Glauber dynamics of the Ising model with mixed couplings on the Shastry–Sutherland lattice

Every site of the Shastry–Sutherland lattice (each site has 4 axial bonds and 1 diagonal bond) has a spin + or −. A configuration's weight has a factor 10/9 per axial bond with equal spins and 1/4 per diagonal bond with equal spins. At rate 1 each site is redrawn given the rest. Bound the generator's least nonzero decay rate Δ, for all large periodic systems whose sides are multiples of 6 cells.

All bounds and ranges are rounded outwards (lower limits down, upper ones up). The percentage width comes from the printed bounds.

Dobrushin's bound. A one-site difference between two coupled copies heals at rate 1. It spreads to a neighbour no faster than its influence, the total variation by which it changes that neighbour's law. So Δ ≥ 1 − Σ influence. Throughout, outside neighbours are treated as independent, even if shared or adjacent, which only adds cases. A site's law, as one neighbour (the partner) changes, with one row for each value of its odds:
other neighbours | odds +:− without the partner | P(+) if the partner is +, − | influence (decimals rounded up)
axial bond:
axial +++, diagonal + | 250:729 | 2500/9061, 25/106 | 0.0401
axial +++, diagonal − | 4000:729 | 40000/46561, 400/481 | 0.0275
axial ++−, diagonal + | 5:18 | 25/106, 1/5 | 19/530
axial ++−, diagonal − | 40:9 | 400/481, 4/5 | 76/2405
axial +−−, diagonal + | 9:40 | 1/5, 81/481 | 76/2405
axial +−−, diagonal − | 18:5 | 4/5, 81/106 | 19/530
axial −−−, diagonal + | 729:4000 | 81/481, 6561/46561 | 0.0275
axial −−−, diagonal − | 729:250 | 81/106, 6561/9061 | 0.0401
diagonal bond:
axial ++++ | 10000:6561 | 2500/9061, 40000/46561 | 0.5832
axial +++− | 100:81 | 25/106, 400/481 | 0.5958
axial ++−− | 1:1 | 1/5, 4/5 | 3/5
axial +−−− | 81:100 | 81/481, 81/106 | 0.5958
axial −−−− | 6561:10000 | 6561/46561, 6561/9061 | 0.5832
With the largest influences rounded up, 1 − (4·0.0401 + 1·3/5) gives Δ ≥ 0.2396.

Pairs. Minus the generator is a sum H of projectors hₓ = 1 − (conditional average over site x), which commute unless adjacent, so H² ≥ H + Σ{h,h′} over bonds. Also {h,h′} ≥ −c(h + h′), with c the two sites' maximal correlation given the rest. The largest distinct values:
bond | their odds without each other | joint weights | c²
axial | 250:729, 250:729 | [[62500,164025], [164025,531441]] | 0.001605
diagonal | 1:1, 1:1 | [[1,4], [4,1]] | 15²/(5·5·5·5) = 9/25
So the largest c on each bond equals the largest influence, and this gains nothing on Dobrushin.

Clusters. A semidefinite program shares the products in H² among the bonds and the connected sets of k sites, so that each set's Σb{h,h′} + Σah is ≥ 0 for every boundary. Then Δ ≥ 1 − Σa, summed over the sets that contain a site.
k | shapes | boundary cases | Δ ≥ (each a constant) | Δ ≥ (each a depends on the neighbours) | unknowns in the latter | seconds
2 | 2 | 51 | 0.2397 | 0.265 | 26 | 0.03
3 | 3 | 487 | 0.3962 | 0.3976 | 143 | 1
Without the positive products of non-neighbours, k = 3 gives 0.3975.

Upper bound. Δ ≤ ⟨H²⟩/⟨H⟩ for any test function. Take Σεₓuₓ, with u = 1, −1 on +, − and ε having phases in multiples of π/3 whose differences have mean cosine 0 on axial bonds and −1 on diagonal bonds (averaging over the pattern's symmetric images gives every such bond that mean). With dₓ = hₓuₓ, the ratio is 1 + 2Σ_bonds Re(ε*ε′)⟨dd′⟩/Σ_sites |ε|²⟨d²⟩. Each average lies between its extremes over all boundary conditions of a surrounding patch:
patch | ⟨d²⟩ | ⟨dd′⟩ axial | ⟨dd′⟩ diagonal | Δ ≤
9 sites (0.02 s) | 0.635 to 0.648 | −0.022 to −0.0213 | 0.3825 to 0.3829 | 0.410
14 sites (0.04 s) | 0.64 to 0.643 | −0.0218 to −0.0214 | 0.3825 to 0.3828 | 0.4052
20 sites (1 s) | 0.64101 to 0.6411 | −0.02165 to −0.02159 | 0.382699 to 0.382705 | 0.4031
Per cell, the last is 1 + (−4·0.382699)/(4·0.6411). So 0.3976 ≤ Δ ≤ 0.4031, a width of 1.4% of the upper bound.